Weighted clusters for the spin-1/2 Heisenberg model in a field on the rhombus-decorated triangular lattice, h = 2.5

Spins 1/2 sit on the infinite triangular lattice with every bond replaced by two paths of two bonds. Its 2D cell has seven sites (A, B1 to B6), and B1(1,−1) is B1 shifted by (1,−1) cells. Each cell's twelve bonds are equivalent, with J = 1: A–B1, A–B1(1,−1), A–B2, A–B2(0,−1), A–B3, A–B3(−1,0), A–B4, A–B4(−1,1), A–B5, A–B5(0,1), A–B6, A–B6(1,0).
H = Σ J Sᵢ·Sⱼ − h Σ Sᶻᵢ counts each bond once, with h = 2.5 and ħ = 1. Bound the ground-state energy per site, e.

Bounds are rounded outwards (lower ones down, upper ones up), and the levels in the term-by-term sum down. Gaps and percentages come from the printed numbers.

Let c be the mean of ⟨S·S⟩ over the bonds and m(A), m(B) those of ⟨Sᶻ⟩ over each letter's sites. Then e = (12/7)c − (5/14)m(A) − (15/7)m(B). Let each bond take the field (5/24)|J| from an A site and 1.25 |J| from a B site. One bond splits by its total Sᶻ, with levels −0.25 ± √(0.5² + (25/48)²), −23/48, 47/48. Term by term, e ≥ −(12/7) × 0.972 > −1.6663.

Any state bounds e from above. These repeat a unit along the given cell vectors, perhaps with commuting or disjoint gates on top, so that interval arithmetic can evaluate them on the infinite lattice.
optimized unit | repeated by | e ≤
seven unentangled spins | (1,0) (0,1) | −1.3214
seven spins with 12 commuting gates exp(−iθSᶻSᶻ), one a bond, in local axes | (1,0) (0,1) | −1.3857
one 16-site, one 11-site and one 1-site cluster | (2,−2) (1,1) | −1.3626
two 14-site clusters joined by four 4-site gates | (2,−4) (1,0) | −1.3777

For Anderson's cluster bound, spread one cell's total couplings, 12 for c, −2.5 for m(A) and −15 for m(B), over the matching terms in a cluster, to make an operator W. Averaged over its symmetry copies, ⟨W⟩ = 7e in the ground state, so e ≥ λ/7 for its lowest eigenvalue λ. The weights can be tuned, and other terms added with weights that cancel over equivalent places, since neither changes that average. These are six of 50 clusters tried with tuned weights, each the best trade-off of bound and simplicity in its size range, except IV, picked as a weaker contrast:
I, a bond with three of its twelve neighbours: A, B1, A(−1,1), B2, B3(−1,0)
II, B1 with its two neighbours and four further sites: B1, A(−1,1), A, B4(−1,1), B1(−1,1), B2(−1,0), B3(−1,1)
III, a bond with seven of its twelve neighbours: A, B1, B4(−1,1), A(−1,1), B4, B2, B3(−1,0), B3, B2(0,−1)
IV, a hexagon with three of its 27 neighbours: A, B2, A(0,1), B1(1,0), A(1,0), B3, B4(0,1), B5(0,1), B6(1,0)
V, a bond with ten of its twelve neighbours: A, B1, B4(−1,1), A(−1,1), B1(1,−1), B4, B2, B3(−1,0), B3, B2(0,−1), B6, B5(0,1)
VI, A with its twelve neighbours and one further site: A, B1, B1(1,−1), B4(−1,1), B4, B2, B3(−1,0), B3, B2(0,−1), B5, B6(1,0), A(−1,1), B6, B5(0,1)

The table has certified lower bounds on e, with the number of free weights in brackets. The gap is from a row's best bound to the best trial state's energy, relative to that energy's magnitude, 1.3857.
cluster | sites | bonds | equal weights | tuned weights | added pair terms | added three-site terms | gap | seconds
I | 5 | 4 | −1.4980 | −1.4467 (4) | −1.4465 (8) | −1.4465 (10) | 4.4% | 0.2
II | 7 | 7 | −1.4662 | −1.4293 (9) | −1.4293 (21) | −1.4293 (40) | 3.1% | 0.5
III | 9 | 9 | −1.4537 | −1.4158 (11) | −1.4157 (35) | −1.4157 (108) | 2.2% | 1
IV | 9 | 12 | −1.4332 | none free | none free | none free | 3.4% | 0.3
V | 12 | 12 | −1.4377 | −1.4006 (15) | −1.4006 (75) | not run | 1.1% | 3
VI | 14 | 14 | −1.4399 | −1.3929 (8) | −1.3929 (46) | not run | 0.52% | 11
On VI, tuned weights close 87% of the gap from −1.4399 and added pair terms none. The 7 sites of II beat the 9 of IV by 0.0039.

Number the sites of V from 1 to 12. Each row's terms share its weight evenly.
for | terms | equal weight | mean in a ground state of that W | tuned weight
c | 1–2 | 1 | −0.263 | 2
c | 1–3 | 1 | −0.263 | 2
c | 1–5 | 1 | −0.301 | 0.7
c | 1–6 | 1 | −0.301 | 0.7
c | 1–7, 1–8 | 2 | −0.301 | 1.4
c | 1–9, 1–10 | 2 | −0.301 | 1.3
c | 1–11, 1–12 | 2 | −0.301 | 1.3
c | 2–4 | 1 | −0.476 | 1.3
c | 3–4 | 1 | −0.476 | 1.3
m(A) | 1 | −1.25 | −0.410 | −1.1
m(A) | 4 | −1.25 | −0.307 | −1.4
m(B) | 2 | −1.5 | 0.396 | −7.2
m(B) | 3 | −1.5 | 0.396 | −7
m(B) | 5 | −1.5 | 0.490 | −0.1
m(B) | 6 | −1.5 | 0.490 | −0.1
m(B) | 7, 8 | −3 | 0.490 | −0.2
m(B) | 9, 10 | −3 | 0.490 | −0.2
m(B) | 11, 12 | −3 | 0.490 | −0.2
Equal weights let c be −0.476 on 3–4 but −0.263 on the equivalent 1–3. Tuning gives these two terms the weights 1.3 and 2.0, and both means become −0.300 in a mixture of the tuned W's lowest states. For total Sᶻ = 2, 3, 4, 5, 6, W's lowest levels are −9.4328, −9.6230, −9.8046, −9.8042, −5.7500, and no other sector goes below the least of them. With these rounded weights, interval Cholesky factorization proves W ≥ −9.8047, so e ≥ −1.4007. The table's −1.4006 comes from a separate certificate, with the weights tuned to seven decimals.

The best lower bound is the table's entry for VI with tuned weights, whose certificate isn't printed. So −1.3929 ≤ e ≤ −1.3857, which is 0.0643 to 0.0715 below the unentangled state's −1.3214.
uncertified mean | optimum of cluster VI | best trial state | difference × coefficient in e
c | −0.2917 | −0.2882 | 0.0060
m(A) | −0.4167 | −0.4396 | 0.0082
m(B) | 0.4861 | 0.4894 | −0.0071
The last column adds up to 0.0071, which differs from cluster VI's gap of 0.0072 owing to rounding.

Retuning cluster V, without added terms, at other values of h gives these bounds, beside its uncertified means:
h | e ≥ | c | m(A) | m(B)
1 | −0.8687 | −0.30 | −0.41 | 0.48
1.5 | −1.0460 | −0.30 | −0.41 | 0.48
2 | −1.2233 | −0.30 | −0.41 | 0.48
3 | −1.5780 | −0.30 | −0.42 | 0.48
3.5 | −1.7554 | −0.30 | −0.42 | 0.48
4.5 | −2.1104 | −0.30 | −0.42 | 0.48
Used as a trial state at another h, the original ground state has energy e + (−(1/7)m(A) − (6/7)m(B))(h − 2.5), which can't be below that row's bound. Since e ≤ −1.3857, h = 4.5 gives (1/7)m(A) + (6/7)m(B) ≤ (−2.1104 + 1.3857)/(−2) ≤ 0.363 and h = 1 gives (1/7)m(A) + (6/7)m(B) ≥ (−0.8687 + 1.3857)/1.5 ≥ 0.344.